The lowest π level of LiH³⁺ at R = 1, by local energies

In atomic units and in the 3D continuum, one electron has h = −∇²/2 − 3/r₁ − 1/r₂, with the two centres fixed 1 apart. Bound its lowest energy E with angular momentum 1 about the axis.

Final and intermediate bounds are rounded outwards (lower ones down, upper ones up), with their coefficients and those of P rounded in the safe direction. Gaps come from the printed bounds.

1. The united atom. Giving the centres 3/4 and 1/4 of the kinetic energy makes h an average of two atoms of charge 4, whose lowest level here has n = 2: E ≥ −4²/8 = −2.

2. Separation. Put ξ = (r₁ + r₂), η = (r₂ − r₁), x = (1 − η)/2 and ψ = ρe^(iφ)·(ξ + c)^σ·e^(βη − pξ)P(x), with σ = 4/(2p) − 2. Then hψ/ψ + 2p²/1² = (GP/P − f)/(2r₁r₂), where y = 1/(ξ + c),
f = σ[2pc + σ + 3 − 2(p(c² − 1) + c(σ + 1))y + (σ − 1)(c² − 1)y²] and GP = x(1 − x)(4(p² − β²)P + 4βP′ − P″) + (1 − 2x)((4β − 2)P − 2P′).
By Barta's inequality, P > 0 and GP ≥ P·max f prove that h, at angular momentum 1, is at least −2p²/R², with R the distance between the centres. P comes from the power series, and a polynomial is nonnegative on [0, 1] if its coefficients' running sums are. Here ρ and φ are cylindrical coordinates.
At p = 0.951, σ = 4/1.902 − 2 ≈ 0.10305, and c = 0.65 gives f ≤ 0.4472 − 0.0345y + 0.0534y² ≤ 0.4472 for 0 < y ≤ 1/1.65.
With β = 0.5, P = 1 − 0.224x + 0.229x² has GP − 0.4472P = 0.0008 − 0.0002232x + 0.347643904x² + 0.269774612x³ − 0.599431316x⁴, with running sums 0.0008, 0.0005768, 0.348220704, 0.617995316, 0.018564.
So E ≥ −2·0.951²/1² ≥ −1.80881.
At p = 0.946, σ = 4/1.892 − 2 ≈ 0.11416, and c = 0.642 gives f ≤ 0.49421 − 0.03635y + 0.05945y² ≤ 0.49421 for 0 < y ≤ 1/1.642.
With β = 0.4, P = 1 − 0.448x + 0.272x² − 0.046x³ + 0.022x⁴ has GP − 0.49421P = 0.00179 − 0.00052992x + 0.000941408x² + 0.01609174x³ − 0.013685772x⁴ + 0.076697152x⁵ − 0.064672608x⁶, with running sums 0.00179, 0.00126008, 0.002201488, 0.018293228, 0.004607456, 0.081304608, 0.016632.
So E ≥ −2·0.946²/1² ≥ −1.78984.

3. A trial state. Take ρe^(iφ)·e^(−0.91ξ)Y with Y = 1 + 0.5η + 0.2η². The volume element is (ξ² − η²)dξ dη. So for charges Z₁ and Z₂ and a decay rate w in ξ, ⟨h⟩ = 2⟨w²(ξ² − 1) + (1 − η²)Y′²/Y² − R(Z₁ + Z₂)ξ − R(Z₁ − Z₂)η⟩/(R²⟨ξ² − η²⟩), with separate averages over ξ and η. The prefactor is harmonic, so it only changes the weights. The weight (ξ² − 1)e^(−1.82ξ) on ξ > 1 gives ⟨ξ⟩ = 29431/12831 and ⟨ξ²⟩ ≈ 6.041191. Also
Y² = 1 + η + 0.65η² + 0.2η³ + 0.04η⁴ and (1 − η²)Y′² = 0.25 + 0.4η − 0.09η² − 0.4η³ − 0.16η⁴.
The weight (1 − η²)Y² has mean 3967/5250 on |η| < 1, and gives ⟨η⟩ = 760/3967, ⟨η²⟩ = 2705/11901 and ⟨(1 − η²)Y′²/Y²⟩ = 764/3967. So
⟨h⟩ ≈ 2(0.91²·5.041191 + 0.1925889 − 4·2.293742 − 2·0.1915805)/(1²(6.041191 − 0.2272918)), and ⟨h⟩ ≤ −1.78569.

Result: −1.78984 ≤ E ≤ −1.78569. Relative to the trial state's total binding, 1.78569, the gaps are 12.0% (united atom), 1.3% (P of degree 2) and 0.23% (P of degree 4). Numerical separation gives −1.78642 (uncertified), 0.00342 above the lower bound and 0.00073 below the upper. At p = 0.946, the best functions of ξ and η would have max f ≈ 0.489412 and min GP/P ≈ 0.499301 (uncertified), where the proof has 0.49421 for both.
With the centres' own energy 3, the total lies between 1.21016 and 1.21431, at least 2.33516 above the separated limit −9/8.

Second case. One electron has h = −∇²/2 − 3/r₁ − 1/r₂, with the two centres fixed 2.1 apart.

1. The united atom. As in the last case.

2. Separation. Put ξ = (r₁ + r₂)/2.1, η = (r₂ − r₁)/2.1, x = (1 − η)/2 and ψ = ρe^(iφ)·(ξ + c)^σ·e^(βη − pξ)P(x), with σ = 8.4/(2p) − 2. Then hψ/ψ + 2p²/2.1² = (GP/P − f)/(2r₁r₂), where y = 1/(ξ + c),
f = σ[2pc + σ + 3 − 2(p(c² − 1) + c(σ + 1))y + (σ − 1)(c² − 1)y²] and GP = x(1 − x)(4(p² − β²)P + 4βP′ − P″) + (1 − 2x)((4β − 4.2)P − 2P′).
At p = 1.89, σ = 8.4/3.78 − 2 ≈ 0.22222, and c = 0.75 gives f ≤ 1.347 − 0.039y + 0.076y² ≤ 1.350 for 0 < y ≤ 1/1.75.
With β = 1.1, P = 1 − 0.58x + 0.8x² has GP − 1.350P = 0.01 + 0.0434x + 1.975528x² + 5.678792x³ − 7.55872x⁴, with running sums 0.01, 0.0534, 2.028928, 7.70772, 0.149.
So E ≥ −2·1.89²/2.1² = −1.62.
At p = 1.854, σ = 8.4/3.708 − 2 ≈ 0.26537, and c = 0.74 gives f ≤ 1.5947 − 0.0518y + 0.0882y² ≤ 1.5947 for 0 < y ≤ 1/1.74.
With β = 1, P = 1 − 0.898x + 0.763x² − 0.243x³ + 0.177x⁴ has GP − 1.5947P = 0.0013 − 0.0010954x + 0.009340828x² + 0.000839604x³ + 0.481378516x⁴ + 1.33349088x⁵ − 1.725619728x⁶, with running sums 0.0013, 0.0002046, 0.009545428, 0.010385032, 0.491763548, 1.825254428, 0.0996347.
So E ≥ −2·1.854²/2.1² ≥ −1.55888.
At p = 1.8515, σ = 8.4/3.703 − 2 ≈ 0.26843, and c = 0.7386 gives f ≤ 1.61152 − 0.05122y + 0.08925y² ≤ 1.61159 for 0 < y ≤ 1/1.7386.
With β = 1, P = 1 − 0.9058x + 0.7511x² − 0.2575x³ + 0.1562x⁴ − 0.0073x⁵ + 0.0275x⁶ has GP − 1.61159P = 0.00001 + 0.000147222x + 0.0004668388x² + 0.0012835171x³ + 0.0000956446x⁴ + 0.0014454703x⁵ + 0.6503151035x⁶ − 0.3110151268x⁷ − 0.2670857475x⁸, with running sums 0.00001, 0.000157222, 0.0006240608, 0.0019075779, 0.0020032225, 0.0034486928, 0.6537637963, 0.3427486695, 0.075662922.
So E ≥ −2·1.8515²/2.1² ≥ −1.55468.

3. A trial state. Take ρe^(iφ)·e^(−1.75ξ)Y with Y = 1 + 1.2η + η² + 0.5η³. The weight (ξ² − 1)e^(−3.5ξ) on ξ > 1 gives ⟨ξ⟩ = 103/63 and ⟨ξ²⟩ = 1265/441. Also
Y² = 1 + 2.4η + 3.44η² + 3.4η³ + 2.2η⁴ + η⁵ + 0.25η⁶ and (1 − η²)Y′² = 1.44 + 4.8η + 6.16η² + 1.2η³ − 5.35η⁴ − 6η⁵ − 2.25η⁶.
The weight (1 − η²)Y² has mean 19829/15750 on |η| < 1, and gives ⟨η⟩ = 8600/19829, ⟨η²⟩ ≈ 0.3215263 and ⟨(1 − η²)Y′²/Y²⟩ = 22116/19829. So
⟨h⟩ ≈ 2(1.75²·1.868481 + 1.115336 − 8.4·1.634921 − 4.2·0.4337082)/(2.1²(2.868481 − 0.3215263)), and ⟨h⟩ ≤ −1.55222.

Result: −1.55468 ≤ E ≤ −1.55222. Relative to the trial state's total binding, 1.55222, the gaps are 28.8% (united atom), 4.4% (P of degree 2), 0.43% (P of degree 4) and 0.16% (P of degree 6). Numerical separation gives −1.55269 (uncertified). At p = 1.8515, the best functions of ξ and η would have max f ≈ 1.606527 and min GP/P ≈ 1.617644 (uncertified), where the proof has 1.61159 for both.
With the centres' own energy 3/2.1, the total lies between −0.12611 and −0.12364, at least 0.99889 above the separated limit −9/8.